Chiral Rabi model with a Stark term and a Kerr term: bounds on ⟨b†b⟩

A doublet (σz = ±1, σ₊ = σ₋† = |↑⟩⟨↓|) couples to untruncated oscillators a and b. In units of a's quantum,
H = a†a + b†b + 0.5σz − 0.1σz a†a + 0.1a†²a² + 0.6(aσ₊ + a†σ₋) + 0.6(b†σ₊ + bσ₋).
Enclose ⟨b†b⟩ in the lowest of the states that H connects to |0,0,↑⟩ (no quanta in a, none in b).

Bounds are rounded outwards (lower ones down, upper ones up), and pivots are rounded down. Widths come from the printed numbers.

bσ₋ annihilates |0,0,↑⟩, and a†σ₋ and b†σ₊ alternately generate |0,0,↑⟩, |1,0,↓⟩, |1,1,↑⟩, |2,1,↓⟩, |2,2,↑⟩, …. In this chain d(n) = ⟨n|H|n⟩ and β(n) = ⟨n−1|H|n⟩², counting sites from 0.
|j,j,↑⟩: d(2j) = j + j + 0.5 − 0.1j + 0.1j(j−1) = 0.1j² + 1.8j + 0.5, β(2j) = 0.36j.
|j+1,j,↓⟩: d(2j+1) = (j+1) + j − 0.5 + 0.1(j+1) + 0.1j(j+1) = 0.1j² + 2.2j + 0.6, β(2j+1) = 0.36(j+1).
Thus d = 0.5, 0.6, 2.4, 2.9, 4.5, 5.4, 6.8, 8.1, … and β = 0, 0.36, 0.36, 0.72, 0.72, 1.08, 1.08, 1.44, ….

The lowest state is a trial state for H + εb†b, whose lowest level therefore obeys E(ε) ≤ E(0) + ε⟨b†b⟩. So E(0) is needed from above, and E(±ε) from below. The state ψ = (48, −50, 13, −4, 1) has Σψ² = 4990 and Σdψ² = 1152 + 1500 + 405.6 + 46.4 + 4.5 = 3108.5, and the links subtract 2(2400√0.36 + 650√0.36 + 52√0.72 + 4√0.72) ≥ 3755.03, so ⟨H⟩ ≤ (3108.5 − 3755.03)/4990 ≤ −0.1295. Its own value of b†b, (169 + 16 + 2)/4990 ≈ 0.0375, is no bound.

For ε = 0.05, d(2j) = 0.1j² + 1.85j + 0.5 and d(2j+1) = 0.1j² + 2.25j + 0.6. For any weight q > 0, a link can lower the energy by at most qψ(n)² + (β/q)ψ(n−1)², by a completed square. So H ≥ diag R, with R(n) = d(n) − q(n) − β(n+1)/q(n+1) and q(0) = 0. The weights q(2j) = 1.25j and q(2j+1) = 1.25(j+1) give
R(2j) = 0.1j² + 1.85j + 0.5 − 1.25j − 0.288 = 0.1j² + 0.6j + 0.212,
R(2j+1) = 0.1j² + 2.25j + 0.6 − 1.25(j+1) − 0.288 = 0.1j² + j − 0.938.
Beyond site 4, R(n) ≥ R(5) = 1.462 ≥ x = −0.128, so there the pivots of H − x, eliminated inwards by p(n) = d(n) − x − β(n+1)/p(n+1), are at least q(n). From q(5) = 3.75, rounding down:
p(4): 4.728 − 1.08/3.75 → 4.44
p(3): 3.078 − 0.72/4.44 → 2.9158
p(2): 2.578 − 0.72/2.9158 → 2.331
p(1): 0.728 − 0.36/2.331 → 0.5735
p(0): 0.628 − 0.36/0.5735 → 0.0002
All are positive, so E(0.05) ≥ −0.128.

For ε = −0.05, d(2j) = 0.1j² + 1.75j + 0.5 and d(2j+1) = 0.1j² + 2.15j + 0.6. The same q gives R(2j) = 0.1j² + 0.5j + 0.212 and R(2j+1) = 0.1j² + 0.9j − 0.938. Beyond site 4, R(n) ≥ R(5) = 1.262 ≥ x = −0.1318, and from q(5) = 3.75:
p(4): 4.5318 − 1.08/3.75 → 4.2438
p(3): 2.9818 − 0.72/4.2438 → 2.8121
p(2): 2.4818 − 0.72/2.8121 → 2.2257
p(1): 0.7318 − 0.36/2.2257 → 0.57
p(0): 0.6318 − 0.36/0.57 → 0.0002
So E(−0.05) ≥ −0.1318.

Hence ⟨b†b⟩ ≥ (−0.128 + 0.1295)/0.05 = 0.03 and ⟨b†b⟩ ≤ (−0.1295 + 0.1318)/0.05 = 0.046. With more digits in the energies, and ⟨b†b⟩ ≈ 0.0383 as the scale:
last site kept | ε | lower | upper | width/⟨b†b⟩
2 | ±0.1 | −0.06 | 0.14 | 5.2
2 | ±0.01 | −0.89 | 0.97 | 49
2 | ±0.001 | −9.3 | 9.3 | 486
4 | ±0.1 | 0.0361 | 0.0407 | 0.12
4 | ±0.01 | 0.0349 | 0.0417 | 0.18
4 | ±0.001 | 0.006 | 0.070 | 1.7
7 | ±0.1 | 0.0364 | 0.0403 | 0.10
7 | ±0.01 | 0.03806 | 0.03845 | 0.010
7 | ±0.001 | 0.038232 | 0.038273 | 0.0011

The curvature −E″(0) ≈ 0.039 adds about 0.039|ε| to the width at small ε, while errors in the energies are divided by |ε|. From the row with last site 7 and ε = ±0.001, 0.038232 ≤ ⟨b†b⟩ ≤ 0.038273.